Moment hierarchy for the mixed-spin (1, 3/2) Heisenberg model on the two-sublattice diamond lattice

Spins 1 (A sites) and 3/2 (B sites) sit on the infinite diamond lattice. Its 3D cell has two sites (A, B), and B(1,0,0) is B shifted by (1,0,0) cells. Each cell's four bonds are equivalent, with J = 1: A–B, A–B(1,0,0), A–B(0,1,0), A–B(0,0,−1).
H = Σ J Sᵢ·Sⱼ counts each bond once, with ħ = 1. Bound the ground-state energy per site, e.

Bounds and proved ranges are rounded outwards (lower ends down, upper ends up). Gaps and percentages come from the printed numbers.

Let c be the mean of ⟨S·S⟩ over the bonds. Then e = 2c. Squares give a first bound. Their four-spin terms cancel by S×S = iS, and an unbonded pair is given its extreme S·S.
Let S be A's spin, and L the sum over B, B(1,0,0), B(0,1,0), B(0,0,−1). For U = −7S − L + iS×L and V = 7 + S·L,
  0 ≤ U†·U + V² = 147 + 39S·L + 3L².
On average S·L = 4c and L² ≤ 42, so 156c ≥ −273.
Multiplying by 1/78 gives e ≥ −3.5000.

Any state bounds e from above. These repeat a unit along the given cell vectors, perhaps with commuting or disjoint gates on top, so that interval arithmetic can evaluate them on the infinite lattice.
optimized unit | repeated by | e ≤
two unentangled spins | (1,0,0) (0,1,0) (0,0,1) | −3 + 10⁻⁶
two spins with 4 commuting gates exp(−iθSᶻSᶻ), one a bond, in local axes | (1,0,0) (0,1,0) (0,0,1) | −3.3145
one 8-site cluster | (1,0,0) (1,−2,0) (0,1,2) | −3.1700
one 8-site cluster joined by four 2-site gates | (1,0,0) (1,−2,0) (0,1,2) | −3.2585

The matrix ⟨P†Q⟩ over any list of operators is positive semidefinite in every state. A ground state averaged over symmetries keeps its energy, so entries can be equated under translations and 24 point operations, and many vanish or coincide by spin symmetries and time reversal. Optimizing over the remaining entries, or moments, is a semidefinite program, whose dual certificate is verified in interval arithmetic. Lists are centred on A and B, with 1 included, and reach is the sum of an operator's sites' distances from the centre, in bonds. For example, with A, B, B(1,0,0) as sites 0 to 2, the matrix's real part, summed over components, includes
P \ Q | S₀ | S₁ | S₂ | iS₀×S₁ | iS₀×S₂
S₀ | 2 | c | c | −c | −c
S₁ | c | 15/4 | ⟨S₁·S₂⟩ | c | 0
S₂ | c | ⟨S₁·S₂⟩ | 15/4 | 0 | c
iS₀×S₁ | −c | c | 0 | 15/2 − c − ⟨(S₀·S₁)²⟩ | 2⟨S₁·S₂⟩ − Re⟨(S₀·S₁)(S₀·S₂)⟩
iS₀×S₂ | −c | 0 | c | 2⟨S₁·S₂⟩ − Re⟨(S₀·S₁)(S₀·S₂)⟩ | 15/2 − c − ⟨(S₀·S₂)²⟩

rung | operators added (how many at each centre) | moments | e ≥ | relative gap to −3.3145 | seconds
1 | Sᵢ to reach 1 (5+5) | 3 | −5.4773 | 65% | <0.1
2 | Sᵢ to reach 5 (147+147) | 74 | −5.4773 | 65% | 0.3
3 | Sᵢ·Sⱼ on bonds to reach 9 (220+220) | 228 | −5.4773 | 65% | 2
4 | Sᵢ×Sⱼ on bonds to reach 5 (52+52) | 296 | −3.4592 | 4.4% | 3
5 | rank-2 SᵢSⱼ on bonds to reach 7 (112+112) | 382 | −3.4592 | 4.4% | 3
6 | products of spins two steps apart to reach 2 (54+54) | 778 | −3.3920 | 2.3% | 4
7 | three-spin products to reach 3 (72+72) | 1162 | −3.3800 | 2.0% | 7
8 | Sᵢ·Sⱼ on bonds to reach 11 (368+368); Sᵢ×Sⱼ on bonds to reach 9 (220+220); rank-2 SᵢSⱼ on bonds to reach 11 (368+368); three-spin products to reach 5 (120+120) | 2379 | −3.3755 | 1.8% | 46
Rank 2 is the symmetric traceless part of the tensor product, and pairs two steps apart get all three products. Three-spin products live on connected triples, as Sᵢ(Sⱼ·Sₖ) and Sᵢ·(Sⱼ×Sₖ). The levels of a bond require c ≥ −2.5, but rungs 1, 2 and 3 have −2.739, −2.739 and −2.739. Rung 4 has −1.730. A * marks a valid bound from a solve that stopped short. Here and below, a list inherits the bound of any list that it contains, where that is higher than its own solve gave.

Starting from rung 7's −3.3800, each group of operators is either dropped or extended by one shell, and the extensions' gains were used to choose rung 8:
operators | e ≥ if dropped | next reach (how many) | moments | e ≥ if extended
Sᵢ | −3.4345* | 6 (239+239) | 1399 | −3.3794
Sᵢ·Sⱼ on bonds | −3.3864 | 11 (368+368) | 1373 | −3.3800
Sᵢ×Sⱼ on bonds | −3.4655 | 7 (112+112) | 1162 | −3.3778
rank-2 SᵢSⱼ on bonds | −3.3800 | 9 (220+220) | 1456 | −3.3800
products of spins two steps apart | −3.3915 | 4 (234+234) | 1760 | −3.3768
three-spin products | −3.3920 | 5 (120+120) | 1458 | −3.3783
Of the extensions that were run, that of products of spins two steps apart gains most, 0.0032 or 4.9% of that rung's gap.

Rung 8 raises the −3.5000 worked out above to −3.3755, with a separate certificate that isn't printed. So −3.3755 ≤ e ≤ −3.3145, which is 0.3145 to 0.3755 below the unentangled state's −3. Quantum Monte Carlo on 1024 sites at temperature 1/20 gives an uncertified −3.3568 ± 0.0006, 31% of the way from the lower bound to the upper. Minimizing and maximizing a mean under rung 7 and e ≤ −3.3145 bounds it too.
symmetry-averaged mean | rung 8, uncertified | proved range
S·S on A–A(1,0,0) (2 steps) | 0.880 | 0.740 to 0.967
S·S on A–B(1,1,0) (3 steps) | −1.321 | −1.490 to −1.074
S·S on A–B(−1,0,0) (3 steps) | −1.306 | −1.492 to −1.007
S·S on A–A(1,1,1) (4 steps) | 0.842 | ≥ 0.537
S·S on A–A(1,1,0) (4 steps) | 0.833 | 0.572 to 0.979